Model of an ion on a combination sideband and a blue sideband with a Stark term: bounds on ⟨b†b⟩

A doublet (σz = ±1, σ₊ = σ₋† = |↑⟩⟨↓|) couples to untruncated oscillators a and b. In units of a's quantum,
H = a†a + 2b†b + 0.25σz + 0.1σz a†a + 0.1(abσ₊ + a†b†σ₋) + 0.4(a†σ₊ + aσ₋).
Enclose ⟨b†b⟩ in the lowest of the states that H connects to |0,0,↓⟩ (no quanta in a, none in b).

Bounds are rounded outwards (lower ones down, upper ones up), and pivots are rounded down. Widths come from the printed numbers.

abσ₊ annihilates |0,0,↓⟩, and a†σ₊ and a†b†σ₋ alternately generate |0,0,↓⟩, |1,0,↑⟩, |2,1,↓⟩, |3,1,↑⟩, |4,2,↓⟩, …. In this chain d(n) = ⟨n|H|n⟩ and β(n) = ⟨n−1|H|n⟩², counting sites from 0.
|2j,j,↓⟩: d(2j) = 2j + 2j − 0.25 − 0.1(2j) = 3.8j − 0.25, β(2j) = 0.01j(2j).
|2j+1,j,↑⟩: d(2j+1) = (2j+1) + 2j + 0.25 + 0.1(2j+1) = 4.2j + 1.35, β(2j+1) = 0.16(2j+1).
Thus d = −0.25, 1.35, 3.55, 5.55, 7.35, 9.75, 11.15, 13.95, … and β = 0, 0.16, 0.02, 0.48, 0.08, 0.8, 0.18, 1.12, ….

The lowest state is a trial state for H + εb†b, whose lowest level therefore obeys E(ε) ≤ E(0) + ε⟨b†b⟩. So E(0) is needed from above, and E(±ε) from below. The state ψ = (100, −24, 1) has Σψ² = 10577 and Σdψ² = −2500 + 777.6 + 3.55 = −1718.85, and the links subtract 2(2400√0.16 + 24√0.02) ≥ 1926.7, so ⟨H⟩ ≤ (−1718.85 − 1926.7)/10577 ≤ −0.3446. Its own value of b†b, (1)/10577 ≈ 9.45e-5, is no bound.

For ε = 0.05, d(2j) = 3.85j − 0.25 and d(2j+1) = 4.25j + 1.35. For any weight q > 0, a link can lower the energy by at most qψ(n)² + (β/q)ψ(n−1)², by a completed square. So H ≥ diag R, with R(n) = d(n) − q(n) − β(n+1)/q(n+1) and q(0) = 0. The weights q(2j) = 1.6(2j) and q(2j+1) = 1.6(2j+1) give
R(2j) = 3.85j − 0.25 − 1.6(2j) − 0.1 = 0.65j − 0.35,
R(2j+1) = 4.25j + 1.35 − 1.6(2j+1) − 0.00625(j+1) = 1.04375j − 0.25625.
Beyond site 3, R(n) ≥ R(4) = 0.95 ≥ x = −0.3448, so there the pivots of H − x, eliminated inwards by p(n) = d(n) − x − β(n+1)/p(n+1), are at least q(n). From q(4) = 6.4, rounding down:
p(3): 5.9448 − 0.08/6.4 → 5.9323
p(2): 3.9448 − 0.48/5.9323 → 3.8638
p(1): 1.6948 − 0.02/3.8638 → 1.6896
p(0): 0.0948 − 0.16/1.6896 → 0.0001
All are positive, so E(0.05) ≥ −0.3448.

For ε = −0.05, d(2j) = 3.75j − 0.25 and d(2j+1) = 4.15j + 1.35. The same q gives R(2j) = 0.55j − 0.35 and R(2j+1) = 0.94375j − 0.25625. Beyond site 3, R(n) ≥ R(4) = 0.75 ≥ x = −0.3449, and from q(4) = 6.4:
p(3): 5.8449 − 0.08/6.4 → 5.8324
p(2): 3.8449 − 0.48/5.8324 → 3.7626
p(1): 1.6949 − 0.02/3.7626 → 1.6895
p(0): 0.0949 − 0.16/1.6895 → 0.0001
So E(−0.05) ≥ −0.3449.

Hence ⟨b†b⟩ ≥ (−0.3448 + 0.3446)/0.05 = −0.004 (which is trivial) and ⟨b†b⟩ ≤ (−0.3446 + 0.3449)/0.05 = 0.006. With more digits in the energies, and ⟨b†b⟩ ≈ 7.40e-5 as the scale:
last site kept | ε | lower | upper | width/⟨b†b⟩
1 | ±0.1 | −0.0034 | 0.0034 | 92
1 | ±0.01 | −0.034 | 0.034 | 919
1 | ±0.001 | −0.34 | 0.34 | 9189
3 | ±0.1 | 0.0000719 | 0.0000762 | 0.058
3 | ±0.01 | 0.0000725 | 0.0000755 | 0.041
3 | ±0.001 | 0.000061 | 0.000087 | 0.35
5 | ±0.1 | 0.0000720 | 0.0000761 | 0.055
5 | ±0.01 | 0.00007381 | 0.00007423 | 0.0057
5 | ±0.001 | 0.00007390 | 0.00007420 | 0.0041

The curvature −E″(0) ≈ 4.0e-5 adds about 4.0e-5|ε| to the width at small ε, while errors in the energies are divided by |ε|. From the row with last site 5 and ε = ±0.001, 0.00007390 ≤ ⟨b†b⟩ ≤ 0.00007420.